A trapped particle with a non-parabolic dispersion

(a) A particle in two dimensions has the energy K + r², with ħ = 1 and K = p²/4 + 4/(1 + p²) − 10/(1 + p²)², where p is the size of its momentum. Enclose its lowest level, written E₀.
(b) Enclose its lowest level with angular momentum ℓ = 2, written E₀. The rest is as in (a).
(c) Enclose its lowest level with angular momentum ℓ = 3, written E₀. The rest is as in (a).

Bounds are rounded outwards (lower ones down, upper ones up). Gaps and percentages come from the rounded numbers as printed.

(a) In momentum space the trap acts as the kinetic energy and K as the potential. Renaming p as r gives H = −∇² + V. Here V = r²/4 + 4/(1 + r²) − 10/(1 + r²)². The ground state has no node, so work among radial states. Here ∇²ψ = ψ″ + ψ′/r, with weight r. Put y = 1/(1 + r²) ∈ (0, 1], so that y′ = −2ry², r² = 1/y − 1 and V = 1/(4y) − 1/4 + 4y − 10y².

For real W(r), integrating ‖ψ′ + Wψ‖² by parts gives H = A†A + U, with A = d/dr + W and U = V + div W − W², where div W = W′ + W/r. As A†A ≥ 0, E₀ ≥ inf U, and a number lies under U if the difference can be written with no negative term.

With W = ary, U = 1/(4y) − 1/4 + (4 − a²)y + (a² + 2a − 10)y², and inf U is largest near a = 2.67. For W = 8ry/3,
  div W = 16y²/3 and W² = 64y/9 − 64y²/9
  U = 1/(4y) − 1/4 − 28y/9 + 22y²/9
  y(U + 9/10) = 1/4 + 13y/20 − 28y²/9 + 22y³/9 = (22/9)y(y − 3/4)² + (5/9)(y − 261/400)² + 431/32000 ≥ 0
so E₀ ≥ −9/10 = −0.9.

Upper bound. The mean energy of any trial state is at least E₀. The state ψ = y^a has ⟨yⁿ⁺¹⟩/⟨yⁿ⟩ = (2a + n − 1)/(2a + n), and kinetic energy 2a(2a − 1)/(2a + 1). So ⟨H⟩ = 2a(2a − 1)/(2a + 1) + (2a − 1)/(8(a − 1)) − 1/4 + 2(2a − 1)/a − 10(2a − 1)/(2a + 1), which has a minimum near a = 1.62, and a = 3/2 gives E₀ ≤ 3/2 + 1/2 − 1/4 + 8/3 − 5 = −7/12 < −0.583.

A more flexible state does better. Take ψ = (1 − y/2)φ with φ = y², so that ψ′/φ = r(3y² − 4y). Averaging over the normalized φ², ⟨yⁿ⁺¹⟩/⟨yⁿ⟩ = (n + 3)/(n + 4), so ⟨1/y⟩ = 3/2, ⟨y⟩ = 3/4, ⟨y²⟩ = 3/5, ⟨y³⟩ = 1/2 and ⟨y⁴⟩ = 3/7. Then
  norm = ⟨1 − y + y²/4⟩ = 1 − 3/4 + 3/20 = 2/5
  kinetic = ⟨16y − 40y² + 33y³ − 9y⁴⟩ = 12 − 24 + 33/2 − 27/7 = 9/14
  potential = ⟨1/(4y) − 1/2 + 69y/16 − 225y²/16 + 11y³ − 5y⁴/2⟩ = 3/8 − 1/2 + 207/64 − 135/16 + 11/2 − 15/14 = −403/448
and E₀ ≤ (9/14 − 403/448)/(2/5) = −575/896 < −0.641.

So −0.900 ≤ E₀ ≤ −0.641, a gap of 4.9% of the zero-point energy (5.34). Numerically (uncertified) E₀ ≈ −0.6571. On the same scale the lower bound misses it by 4.5%, and the upper bounds −0.583 and −0.641 by 1.4% and 0.30%.

(b) Here V = r²/4 + 4/(1 + r²) − 10/(1 + r²)². Writing ψ = r²e^(2iθ)f(r) makes f a radial function in 6 dimensions, with ∇²f = f″ + 5f′/r and weight r⁵.

For real W(r), integrating ‖f′ + Wf‖² by parts gives H = A†A + U, with A = d/dr + W and U = V + div W − W², where div W = W′ + 5W/r.

With W = ary, U = 1/(4y) − 1/4 + (−a² + 4a + 4)y + (a² + 2a − 10)y², and inf U is largest near a = 2.63. For W = 3ry,
  div W = 12y + 6y² and W² = 9y − 9y²
  U = 1/(4y) − 1/4 + 7y + 5y²
  y(U − 51/20) = 1/4 − 14y/5 + 7y² + 5y³ = 5y(y − 1/5)² + 9(y − 1/6)² ≥ 0
so E₀ ≥ 51/20 = 2.55.

Upper bound. The state f = y^a has ⟨yⁿ⁺¹⟩/⟨yⁿ⟩ = (2a + n − 3)/(2a + n), and kinetic energy 6a(2a − 3)/(2a + 1). So ⟨H⟩ = 6a(2a − 3)/(2a + 1) + (2a − 1)/(8(a − 2)) − 1/4 + 2(2a − 3)/a − 10(a − 1)(2a − 3)/(a(2a + 1)), which has a minimum near a = 2.29, and a = 5/2 gives E₀ ≤ 5 + 1 − 1/4 + 8/5 − 2 = 107/20 = 5.35.

A more flexible state does better. Take f = (1 − y)φ with φ = y^(5/2), so that f′/φ = r(7y² − 5y). Averaging over the normalized φ², ⟨yⁿ⁺¹⟩/⟨yⁿ⟩ = (n + 2)/(n + 5), so ⟨1/y⟩ = 4, ⟨y⟩ = 2/5, ⟨y²⟩ = 1/5, ⟨y³⟩ = 4/35 and ⟨y⁴⟩ = 1/14. Then
  norm = ⟨1 − 2y + y²⟩ = 1 − 4/5 + 1/5 = 2/5
  kinetic = ⟨25y − 95y² + 119y³ − 49y⁴⟩ = 10 − 19 + 68/5 − 7/2 = 11/10
  potential = ⟨1/(4y) − 3/4 + 19y/4 − 73y²/4 + 24y³ − 10y⁴⟩ = 1 − 3/4 + 19/10 − 73/20 + 96/35 − 5/7 = 37/70
and E₀ ≤ (11/10 + 37/70)/(2/5) = 57/14 < 4.08.

So 2.55 ≤ E₀ ≤ 4.08, a gap of 16% of the height above the bottom of the well (9.29). Numerically (uncertified) E₀ ≈ 3.290. On the same scale the lower bound misses it by 8.0%, and the upper bounds 5.35 and 4.08 by 22% and 8.5%.

(c) Here V = r²/4 + 4/(1 + r²) − 10/(1 + r²)². Writing ψ = r³e^(3iθ)f(r) makes f a radial function in 8 dimensions, with ∇²f = f″ + 7f′/r and weight r⁷.

For real W(r), integrating ‖f′ + Wf‖² by parts gives H = A†A + U, with A = d/dr + W and U = V + div W − W², where div W = W′ + 7W/r.

With W = ary, U = 1/(4y) − 1/4 + (−a² + 6a + 4)y + (a² + 2a − 10)y², and inf U is largest near a = 3.59. For W = 4ry,
  div W = 24y + 8y² and W² = 16y − 16y²
  U = 1/(4y) − 1/4 + 12y + 14y²
  y(U − 17/5) = 1/4 − 73y/20 + 12y² + 14y³ = (y − 1/8)²(31/2 + 14y) + 1/128 + y/160 ≥ 0
so E₀ ≥ 17/5 = 3.4.

Upper bound. The state f = y^a has ⟨yⁿ⁺¹⟩/⟨yⁿ⟩ = (2a + n − 4)/(2a + n), and kinetic energy 16a(a − 2)/(2a + 1). So ⟨H⟩ = 16a(a − 2)/(2a + 1) + (2a − 1)/(4(2a − 5)) − 1/4 + 4(a − 2)/a − 10(a − 2)(2a − 3)/(a(2a + 1)), which has a minimum near a = 2.78, and a = 3 gives E₀ ≤ 48/7 + 5/4 − 1/4 + 4/3 − 10/7 = 163/21 < 7.77.

A more flexible state does better. Take f = (1 − y)φ with φ = y³, so that f′/φ = r(8y² − 6y). Averaging over the normalized φ², ⟨yⁿ⁺¹⟩/⟨yⁿ⟩ = (n + 2)/(n + 6), so ⟨1/y⟩ = 5, ⟨y⟩ = 1/3, ⟨y²⟩ = 1/7, ⟨y³⟩ = 1/14 and ⟨y⁴⟩ = 5/126. Then
  norm = ⟨1 − 2y + y²⟩ = 1 − 2/3 + 1/7 = 10/21
  kinetic = ⟨36y − 132y² + 160y³ − 64y⁴⟩ = 12 − 132/7 + 80/7 − 160/63 = 128/63
  potential = ⟨1/(4y) − 3/4 + 19y/4 − 73y²/4 + 24y³ − 10y⁴⟩ = 5/4 − 3/4 + 19/12 − 73/28 + 12/7 − 25/63 = 50/63
and E₀ ≤ (128/63 + 50/63)/(10/21) = 89/15 < 5.94.

So 3.40 ≤ E₀ ≤ 5.94, a gap of 25% of the height above the bottom of the well (10.3). Numerically (uncertified) E₀ ≈ 4.311. On the same scale the lower bound misses it by 8.8%, and the upper bounds 7.77 and 5.94 by 34% and 16%.